A Delsarte–Yudin test of a cyclic code of length 21 and dimension 11 over GF(2) as a ground state of 1/(r² + 1)² on S²⁰

N = 2048 classical particles lie on the unit sphere in ℝ²¹, and r is the chord between two. The energy E sums 1/(r² + 1)² over all 2096128 pairs, and E₀ is its minimum. The candidate is the sequences of length 21 over GF(2) that obey the linear recurrence with characteristic polynomial z¹¹ + z⁹ + z⁴ + z³ + 1, with each symbol replaced by ±1 and the whole vector normalized.

Bounds are rounded outwards (lower ones down, upper ones up). Unlike other decimals, differences from a bound (also as percentages) use its printed value, and shares of the slack are rounded so that they add up.

Words that differ in w places have the inner product 1 − (2/21)w. The code is linear, and listing it gives each word's partners as 168 at w = 6, 210 at w = 8, 1008 at w = 10, 280 at w = 12, 360 at w = 14, 21 at w = 16.

With t = x·y = 1 − r²/2, a pair has f(t) = 1/(3 − 2t)². The zonal polynomials of S²⁰ are P₁ = t, P₂ = (21t² − 1)/20, P₃ = (23t³ − 3t)/20, P₄ = (575t⁴ − 138t² + 3)/440, P₅ = (135t⁵ − 50t³ + 3t)/88, P₆ = (1305t⁶ − 675t⁴ + 75t² − 1)/704, P₇ = (8091t⁷ − 5481t⁵ + 945t³ − 35t)/3520, … Decimals are calculated from unrounded values, and then rounded.
t | partners n | f | P₂ | P₃ | P₄ | P₅
−11/21 | 21 | 441/7225 | 5/21 | −803/9261 | 40955/2139291 | 1501/453789
−1/3 | 360 | 9/121 | 1/15 | 1/135 | −53/4455 | 1/297
−1/7 | 280 | 49/529 | −1/35 | 31/1715 | 127/132055 | −611/184877
1/21 | 1008 | 441/3721 | −1/21 | −65/9261 | 1189/194481 | 709/453789
5/21 | 210 | 441/2809 | 1/105 | −187/9261 | −0.0067620 | 8095/4991679
3/7 | 168 | 49/225 | 1/7 | 9/343 | −177/26411 | −1467/184877
So E/N = ½ Σ n f = 121.5074. The candidate's structure factors S_k = 1 + Σ n P_k are S₁ = 0, S₂ = 0, S₃ = 0, S₄ = 102400/101871, S₅ = 51200/26411, S₆ = 0.12473, S₇ = 0.47593, so it's a 3-design. Any configuration's S_k are sums of squares, and for h = Σ c_k P_k,
2E/N = 2048c₀ − h(1) + Σ n (f − h) + Σ_(k≥1) c_k S_k.
A bound needs h ≤ f and c₁, c₂, … ≥ 0.

In an ideal 6-design, the 2047 partners would have Σt = −1, Σt² = 2027/21, Σt³ = −1, Σt⁴ = 1887/161, Σt⁵ = −1, Σt⁶ = 1243/805. Radau quadrature puts them at −1 and the roots of 455975t³ + 51543t² − 54717t − 2241, that is at −1, −0.389, −0.04, 0.316, with weights 0.04, 288.09, 1249.16, 509.72. Let h touch f nearby. The divided differences of f at −1, −5/13, −5/13, −1/15, −1/15, 4/13, 4/13 start, order by order, with 1/25, 2964/60025, 0.04114068, 0.03773101, 0.03140554, 0.03440922, 0.03562697.
Newton's products expand as
t + 1 = 1 + P₁
(t + 1)(t + 5/13) = 118/273 + (18/13) P₁ + (20/21) P₂
(t + 1)(t + 5/13)² = 824/3549 + (4072/3887) P₁ + (460/273) P₂ + (20/23) P₃
(t + 1)(t + 5/13)²(t + 1/15) = 80032/1224405 + (26152/58305) P₁ + (64648/53235) P₂ + (1432/897) P₃ + (88/115) P₄
(t + 1)(t + 5/13)²(t + 1/15)² = 472312/18366075 + (175672/874575) P₁ + (558736/798525) P₂ + (697168/524745) P₃ + (32648/22425) P₄ + (88/135) P₅
(t + 1)(t + 5/13)²(t + 1/15)²(t − 4/13) = 43832/26528775 + (281464/11369475) P₁ + (781072/5767125) P₂ + 0.4457558 P₃ + 0.8335809 P₄ + (27368/26325) P₅ + (704/1305) P₆
So h = 0.1189187 + 0.1677504 P₁ + 0.1697978 P₂ + 0.1445429 P₃ + 0.1038256 P₄ + 0.05946823 P₅ + 0.01921945 P₆. The slack f − h = (16451136/363887297335457)(t + 1)(t + 5/13)²(t + 1/15)²(t − 4/13)²(1360547 − 788043t)/(3/2 − t)² is nonnegative on [−1, 1). Hence E₀/N ≥ (2048c₀ − h(1))/2 ≈ (2048 × 0.1189187 − 0.7835231)/2, and
121.380 ≤ E₀/N ≤ 121.508.

These bounds differ by 0.128, which is 54% of the 0.235 saved over random positions. Of the slack, 0.2% comes from t = −11/21, 0.2% from t = −1/3, 0.2% from t = −1/7, 1.9% from t = 1/21, 0.6% from t = 5/21, 9.1% from t = 3/7, 41.3% from S₄, 45.6% from S₅ and 0.9% from S₆.

Lower degrees give 113.6 (degree 1, contacts at −0.0005), 117.5 (degree 2, contacts at −1, 0.047), 120.98 (degree 3, contacts at −0.222, 0.212), 121.22 (degree 4, contacts at −1, −0.177, 0.246) and 121.38 (degree 5, contacts at −0.391, −0.041, 0.315).